Moment hierarchy for the spin-1/2 XXZ model on the simplex-decorated CdSO₄ net, J = (1, 1, 1, 1, 1), Δ = 0.5

Spins 1/2 with Pauli matrices X, Y, Z sit on the infinite CdSO₄ net with every site replaced by a fully connected group of sites, one for each of its bonds. Its 3D cell has eight sites (A1 to A4, B1 to B4), and A2(1,0,0) is A2 shifted by (1,0,0) cells. Each cell's 16 bonds form five symmetry classes:
class 1, J₁ = 1: A1–B1, A1–B2, A2–B1, A2–B2, A3–B3, A3–B4, A4–B3, A4–B4 (making squares)
class 2, J₂ = 1: A1–A2, A3–A4 (making dimers)
class 3, J₃ = 1: B1–B2, B3–B4 (making dimers)
class 4, J₄ = 1: A1–A2(1,0,0), A3–A4(0,−1,0) (making dimers)
class 5, J₅ = 1: B1–B3, B2–B4(0,0,1) (making dimers)
H = Σ J (XᵢXⱼ + YᵢYⱼ + Δ ZᵢZⱼ) counts each bond once, with Δ = 0.5. Bound the ground-state energy per site, e.

Bounds and proved ranges are rounded outwards (lower ends down, upper ends up). Gaps and percentages come from the printed numbers.

Let t₁, t₂, t₃, t₄, t₅ be the means of ⟨XX + YY⟩ over each class and z₁, z₂, z₃, z₄, z₅ those of ⟨ZZ⟩ over each class. Then e = t₁ + 0.25 t₂ + 0.25 t₃ + 0.25 t₄ + 0.25 t₅ + 0.5 z₁ + 0.125 z₂ + 0.125 z₃ + 0.125 z₄ + 0.125 z₅. Averaged over spin rotations about z, a bond has ⟨XX⟩ = ⟨YY⟩ = t/2. One bond splits into blocks with ZZ = −1 and 1, with levels −2.5, 1.5, 0.5. Term by term, e ≥ −2 × 2.5 = −5.0000.

Any state bounds e from above. These repeat a unit along the given cell vectors, perhaps with commuting or disjoint gates on top, so that interval arithmetic can evaluate them on the infinite lattice.
optimized unit | repeated by | e ≤
eight unentangled spins | (1,0,0) (0,1,0) (0,0,1) | −1 + 10⁻⁶
eight spins with 16 commuting gates exp(−iθSᶻSᶻ), one a bond, in local axes | (1,0,0) (0,1,0) (0,0,1) | −1.4519
one 16-site cluster | (1,0,0) (0,2,0) (0,1,−1) | −1.4056
one 16-site cluster joined by three 4-site and one 3-site gate | (1,1,0) (1,0,−1) (1,−1,0) | −1.5280

The matrix ⟨P†Q⟩ over any list of operators is positive semidefinite in every state. A ground state averaged over symmetries keeps its energy, so entries can be equated under translations and 16 point operations, and many vanish or coincide by spin symmetries and time reversal. Optimizing over the remaining entries, or moments, is a semidefinite program, whose dual certificate is verified in interval arithmetic. Lists are centred on A1 and B1, with 1 included, and reach is the sum of an operator's sites' distances from the centre, in bonds. For example, with A1, B1, A2, A2(1,0,0) as sites 0 to 3, the matrix's real part includes
P \ Q | X₀ | X₁ | X₂ | iZ₀Y₂ | iZ₀Y₃
X₀ | 1 | (1/2)t₁ | (1/2)t₂ | (1/2)t₂ | (1/2)t₄
X₁ | (1/2)t₁ | 1 | (1/2)t₁ | 0 | 0
X₂ | (1/2)t₂ | (1/2)t₁ | 1 | −z₂ | 0
iZ₀Y₂ | (1/2)t₂ | 0 | −z₂ | 1 | ⟨Y₂Y₃⟩
iZ₀Y₃ | (1/2)t₄ | 0 | 0 | ⟨Y₂Y₃⟩ | 1

rung | operators added (how many at each centre) | moments | e ≥ | relative gap to −1.5280 | seconds
1 | X, Y, Z to reach 1 (15+15); H's own bond strings to reach 1 (12+12) | 18 | −1.8338 | 20% | <0.1
2 | X, Y, Z to reach 3 (69+69); H's own bond strings to reach 4 (48+48) | 377 | −1.8338 | 20% | 0.1
3 | other Pauli strings on bonds to reach 4 (96+96) | 622 | −1.7445 | 14% | 0.3
4 | products of spins two steps apart to reach 2 (81+81) | 1082 | −1.7377 | 14% | 0.8
5 | three-spin products to reach 2 (162+162) | 1372 | −1.7314 | 13% | 2
6 | other Pauli strings on bonds to reach 5 (168+168); three-spin products to reach 4 (513+513) | 4383 | −1.6818 | 10% | 26
Three-spin products live on connected triples.

Starting from rung 5's −1.7314, each group of operators is either dropped or extended by one shell, and the extensions' gains were used to choose rung 6:
operators | e ≥ if dropped | next reach (how many) | moments | e ≥ if extended
X, Y, Z | −1.7837 | 4 (123+123) | 2302 | −1.7227
H's own bond strings | −1.7316 | 5 (84+84) | 1916 | −1.7173
other Pauli strings on bonds | −1.7702 | 5 (168+168) | 2012 | −1.6930
products of spins two steps apart | −1.7380 | 3 (135+135) | 1883 | −1.7310
three-spin products | −1.7377 | 3 (351+351) | 2026 | −1.6881
Dropping X, Y, Z costs most, 0.0523 or 26% of that rung's gap. Of the extensions that were run, that of three-spin products gains most, 0.0433 or 21% of that rung's gap.

Rung 6 raises the −5.0000 found by hand to −1.6818, with a separate certificate that isn't printed. So −1.6818 ≤ e ≤ −1.5280, which is 0.5280 to 0.6818 below the unentangled state's −1. Diagonalizing 16 sites with periods (1,1,0) (1,−1,0) (0,0,1) gives an uncertified −1.7171, which the lower bound rules out for the infinite lattice. Minimizing and maximizing a mean under rung 5 and e ≤ −1.5280 bounds it too.
symmetry-averaged mean | rung 6, uncertified | best trial state | proved range
t₁ | −0.432 | −0.512 | −1.279 to 0.055
t₂ | −0.432 | −0.172 | −1.885 to 1.049
t₃ | −0.432 | −0.220 | not run
t₄ | −1.485 | −1.313 | not run
t₅ | −1.485 | −1.342 | not run
z₁ | −0.173 | −0.194 | not run
z₂ | −0.173 | −0.091 | not run
z₃ | −0.173 | −0.111 | not run
z₄ | −0.645 | −0.524 | not run
z₅ | −0.645 | −0.536 | −0.988 to 0.159
XX on A1–B3 (2 steps) | 0.141 | not run | −0.164 to 0.477
XX on A1–B1(1,0,0) (2 steps) | 0.141 | not run | −0.164 to 0.477
XX on A1–B3(1,0,0) (3 steps) | −0.149 | not run | −0.533 to 0.352
XX on A1–A3 (3 steps) | −0.041 | not run | not run
XX on A1–A3(1,0,0) (4 steps) | 0.041 | not run | not run

At other values of Δ, rung 5 and a state with commuting gates, its repeating unit and angles chosen afresh for each row, give these bounds, beside some of the rung's uncertified means:
Δ | e ≥ | e ≤ | relative gap | z₁ | z₂ | z₃ | z₄ | z₅ | XX on A1–B3
−0.1 | −1.4091 | −1.2186 | 16% | −0.13 | −0.13 | −0.13 | −0.54 | −0.54 | 0.18
0.1 | −1.5080 | −1.2887 | 17% | −0.16 | −0.16 | −0.16 | −0.56 | −0.56 | 0.17
0.3 | −1.6156 | −1.3673 | 18% | −0.18 | −0.18 | −0.18 | −0.59 | −0.59 | 0.16
0.7 | −1.8549 | −1.5411 | 20% | −0.21 | −0.21 | −0.21 | −0.65 | −0.65 | 0.14
0.9 | −1.9854 | −1.6338 | 22% | −0.22 | −0.22 | −0.22 | −0.68 | −0.68 | 0.13
1.3 | −2.2645 | −1.9072 | 19% | −0.24 | −0.24 | −0.24 | −0.73 | −0.73 | 0.11